Bounds on ground-state correlations in the ionic t–V model on a two-dimensional net with triangles, four-rings, hexagons and three sites per cell at n = 5/6

Spinless fermions move on an infinite two-dimensional lattice with sites A, B and C in each cell. Each cell's bonds, with the far end's cell offset in brackets, are of four types:
  α: A–B, A–B(1,1)
  β: A–C, C–A(1,1)
  γ: A–C(1,0)
  δ: B–B(1,1)
Coordination numbers are 5 for A, 4 for B, and 3 for C.

  H = Σ_bonds [−t T_ij + V n_i n_j] + Σ_sites ε n_i,

with T_ij = c†_i c_j + h.c. and n_i = c†_i c_i. Here t = 1 and V = 1.5; ε = −0.25 on A; ε = 0.25 on B and C. There are n = 5/6 fermions per site, or 5/2 per cell, and e is the ground-state energy per site. What can be proved about ⟨n(B00)⟩ and ⟨T(A00,C10)⟩ and about other local means, in any ground state averaged over the translations and point symmetries of H? Sites are named by position, so B10 is site B of cell (1,0).

Bounds and proved ranges are rounded outwards (lower ends down, upper ends up), and a tiny safety margin can shift even round values. Percentages and ratios come from the printed numbers.

The state's expectation values (moments) have the given density, and obey four more kinds of constraint. Minimizing and maximizing a mean over all symmetric moments that do so is a semidefinite program, whose dual certifies the range.

Positivity: ⟨O†O⟩ ≥ 0 for every O on one bond, and for all linear combinations of the following. Operators are taken from windows: those of radius 0 to 2, counted in bonds, around the sites A00 C10 hold 2, 8 and 21 sites. The largest supplies c_i. That of radius 1 supplies n_i; c†_i c_j; c_i c_j; ñ_i c_j; ñ_i c_l. Here a pair i, j is a bond; l is two bonds from i; ñ_i = n_i − ½. Adjoints are included. Positivity is also imposed for all O on the sites A00 B00 C00 C10 B11. These involve 599 moments and give e ≥ 1.5621.

Energy: a ground state lies below every trial state. Uncorrelated sites, filled at random so as to minimize just the on-site terms, have energy 211/96. A Hartree–Fock state with about equal densities on equivalent sites gives e ≤ 1.5945. Separate strips holding 11/12 of the bonds, in matrix-product states of bond dimension 50, give e ≤ 1.6060. So the moments' energy is held below 1.5945.

Stationarity: ⟨[H, O]⟩ = 0 for every number-conserving O. A search among O of low degree gave ten independent equations with no new moments, raising the bound to 1.5623. Examples follow.
O = c†_i c_j − h.c., with i = B11, j = A11, gives after merging equivalent terms
  −2⟨n(A11)⟩ + 2⟨n(B11)⟩ − 0.5⟨T(A11,B11)⟩ + ⟨T(B11,C11)⟩ + ⟨T(B11,C21)⟩ + ⟨T(B11,B22)⟩ − ⟨T(A00,A11)⟩ − ⟨T(B00,A11)⟩ + ⟨T(C00,B11)⟩ − 1.5⟨n(C11) T(A11,B11)⟩ − 1.5⟨n(C21) T(A11,B11)⟩ + 1.5⟨n(A00) T(A11,B11)⟩ + 1.5⟨n(B00) T(A11,B11)⟩ − 1.5⟨n(C00) T(A11,B11)⟩ = 0.
Without stationarity, the moments found at the lowest and highest ⟨n(B00)⟩ make it −0.18 and 0.64.
O = c†_i c_j − h.c., with i = C10, j = A00, gives after merging equivalent terms
  −2⟨n(A00)⟩ + 2⟨n(C00)⟩ − 2⟨T(A00,A10)⟩ + 0.5⟨T(A00,C10)⟩ + 2⟨T(B00,C10)⟩ + 2⟨T(C00,C10)⟩ − 3⟨n(B00) T(A00,C10)⟩ − 3⟨n(C00) T(A00,C10)⟩ + 3⟨n(A10) T(A00,C10)⟩ = 0.
O = c†_i c_j − h.c., with i = C11, j = A11, gives after merging equivalent terms
  −2⟨n(A11)⟩ + 2⟨n(C11)⟩ + 0.5⟨T(A11,C11)⟩ + ⟨T(B11,C11)⟩ + ⟨T(C11,C21)⟩ − ⟨T(A11,A22)⟩ + ⟨T(C11,B22)⟩ − ⟨T(A01,A11)⟩ + ⟨T(C00,C11)⟩ − 1.5⟨n(B11) T(A11,C11)⟩ − 1.5⟨n(C21) T(A11,C11)⟩ + 1.5⟨n(A11) T(C11,A22)⟩ − 1.5⟨n(B22) T(A11,C11)⟩ + 1.5⟨n(A01) T(A11,C11)⟩ − 1.5⟨n(C00) T(A11,C11)⟩ = 0.

Stability: the state is a ground state of H − μN for some chemical potential μ, so ⟨O†[H − μN, O]⟩ ≥ 0. This is imposed for linear combinations of one-site operators from the window of radius 1. Since μ is unknown, they have to conserve N. For Hermitian O it is the sum rule ⟨[O, [H, O]]⟩ ≥ 0:
  O = n(B00) gives 2⟨T(A00,B00)⟩ + 2⟨T(B00,B11)⟩ ≥ 0.

The table has the proved ranges as constraints are added, and then as some are weakened again.
constraints | ⟨n(B00)⟩ | ⟨T(A00,C10)⟩ | seconds
single bonds and energy | 0.515 to 1.000 | −0.366 to 0.501 | 0.1
positivity and energy | 0.780 to 0.987 | 0.034 to 0.391 | 3
+ stationarity | 0.789 to 0.957 | 0.086 to 0.327 | 2
+ stability | 0.789 to 0.957 | 0.086 to 0.327 | 2
no energy ceiling | 0.522 to 1.000 | −0.159 to 0.410 | 2
no energy ceiling and no stability | 0.521 to 1.000 | −0.448 to 0.411 | 2
For ⟨n(B00)⟩, stationarity narrows the range by 19%. With no ceiling it is 2.8 times as wide. For ⟨T(A00,C10)⟩, stationarity narrows the range by 32%. With no ceiling it is 2.4 times as wide, and there stability cuts 34% of the range.

With all constraints, the proved ranges are these, beside uncertified values.
mean | bonds apart | proved range | best trial state
⟨n(B00)⟩ | 0 | 0.789 to 0.957 | 0.930
⟨n(A00)⟩ | 0 | 0.624 to 0.775 | 0.642
⟨n(C00)⟩ | 0 | 0.881 to 0.945 | 0.928
⟨T(A00,C10)⟩ | 1 | 0.086 to 0.327 | 0.201
⟨T(A00,B00)⟩ | 1 | 0.156 to 0.315 | 0.265
⟨T(B00,B11)⟩ | 1 | −0.125 to 0.295 | −0.061
⟨T(A00,C00)⟩ | 1 | 0.176 to 0.302 | 0.252
⟨T(A00,A11)⟩ | 2 | −0.529 to 0.057 | −0.357
⟨T(C00,C10)⟩ | 2 | −0.115 to 0.009 | −0.053
⟨n(A00) n(B00)⟩ | 1 | 0.555 to 0.627 | 0.580
⟨n(B00) n(B11)⟩ | 1 | 0.578 to 0.922 | 0.864
⟨n(A00) n(C10)⟩ | 1 | 0.543 to 0.711 | 0.586
⟨n(A00) n(C00)⟩ | 1 | 0.544 to 0.712 | 0.580
⟨n(C00) n(C11)⟩ | 2 | 0.763 to 0.904 | 0.859
⟨n(C00) n(B11)⟩ | 2 | 0.728 to 0.879 | 0.859
⟨n(B00) n(C10)⟩ | 2 | 0.735 to 0.883 | 0.862

The ranges prove, for instance, ⟨n(B00)⟩ > ⟨n(A00)⟩ and ⟨n(C00)⟩ > ⟨n(A00)⟩. The energy itself is known to 5.3% of the 0.6034 gained over the uncorrelated sites: 1.5623 ≤ e ≤ 1.5945.